Delsarte–Yudin bounds for 16 particles on the sphere S² with the soft-core repulsion 1/(1 + (r/1.2)⁶)

N = 16 classical particles lie on the unit sphere in ℝ³, and r is the chord between two. The energy E sums 1/(1 + (r/1.2)⁶) over all 120 pairs, and E₀ is its minimum. Particles may coincide.

Bounds are rounded outwards (lower ones down, upper ones up). Gaps and the slack on the trial come from the printed bounds.

Write 1/(1 + (r/1.2)⁶) as f(t), with t = x·y = 1 − r²/2. The zonal polynomials of S² are P₁ = t, P₂ = (3t² − 1)/2, P₃ = (5t³ − 3t)/2, P₄ = (35t⁴ − 30t² + 3)/8, P₅ = (63t⁵ − 70t³ + 15t)/8, … By the addition theorem, each structure factor S_k = 1 + (1/8) Σ_pairs P_k(t) is a sum of squares. For h = Σ c_k P_k,
E = 128 c₀ − 8 h(1) + Σ_pairs (f − h) + 8 Σ_(k≥1) c_k S_k,
so E₀ ≥ 128 c₀ − 8 h(1) if h ≤ f and c₁, c₂, … ≥ 0. Numerically f = 0.412 + 0.574 P₁ + 0.196 P₂ − 0.0817 P₃ − 0.106 P₄ − 0.0310 P₅ + 0.0170 P₆ + … The negative P₃ term rules out h = f.

Linear programs find h, and interval arithmetic proves h ≤ f. The dual optimum (uncertified) gives a particle w partners at each contact point t, and its first negative S_k shows the least degree worth trying next.
degree | t (w) with w ≥ 0.01 | f(t) | lower bound | next S_k ≤ −0.002 (k ≤ 30) | seconds
1 | −0.067 (15) | 0.235 | 28.22 | S₂ = −6.4 | 0.05
2 | −1 (1.5), −0.178 (11), 1 (2.5) | 0.045, 0.186, 1 | 36.700 | S₅ = −1.2 | 0.02
5 | −0.939 (1.7), −0.173 (10.8), 1 (2.5) | 0.049, 0.188, 1 | 36.779 | – | 0.05

The best of 300 descents puts the particles on 4 sites, to within r = 0.02: 4 sites holding 4. Pairs of sites lie at t = −1/3 (×6). Its S_k start 0, 0, 8.9, 4.1, 0, 6.3. Its verified energy gives 36.779 ≤ E₀ ≤ 37.061. Random positions average 49.49, so the correlation energy (the amount that the upper bound saves) is 12.43. Relative to the correlation energy, the gap is 71% at degree 1, 2.9% at 2 and 2.3% at 5.

A short certificate is exactly
h = 0.3497 + 0.469 P₁ + 0.172 P₂ + 0.009 P₅,
with h ≤ f proved on 13 subintervals. It has h(1) = 0.9997 against f(1) = 1, so E₀ ≥ 36.764. Its slack on the trial is 0.297. From unrounded values, the S_k supply under 0.1% of that. The table shares out the rest, assigning the trial's pairs to the nearest local minimum of f − h.
t | P₁, P₂, P₅ | f | h | pairs | share of slack
−0.948 | −0.948, 0.848, −0.352 | 0.0481 | 0.0478 | 0 | 0%
−0.174 | −0.174, −0.455, −0.281 | 0.1874 | 0.1874 | 96 | 97.6%
1 | 1, 1, 1 | 1.0000 | 0.9997 | 24 | 2.4%

The same h gives E₀ ≥ 0.17485N² − 0.49985N for every N.
N | lower | trial's sites × occupancy | upper
14 | 27.272 | 2×4 + 2×3 | 27.863
15 | 31.843 | 3×4 + 1×3 | 32.371
16 | 36.764 | 4×4 | 37.061
17 | 42.034 | 1×5 + 3×4 | 42.647
18 | 47.654 | 2×5 + 2×4 | 48.393

Must particles come close? If all pairs have r ≥ r₀, h ≤ f is only needed there, and degree 30 gives E ≥ 36.807 for r₀ = 0.05, E ≥ 36.908 for r₀ = 0.1 and E ≥ 37.371 for r₀ = 0.2. The last exceeds the upper bound, so every ground state has a pair with r < 0.2.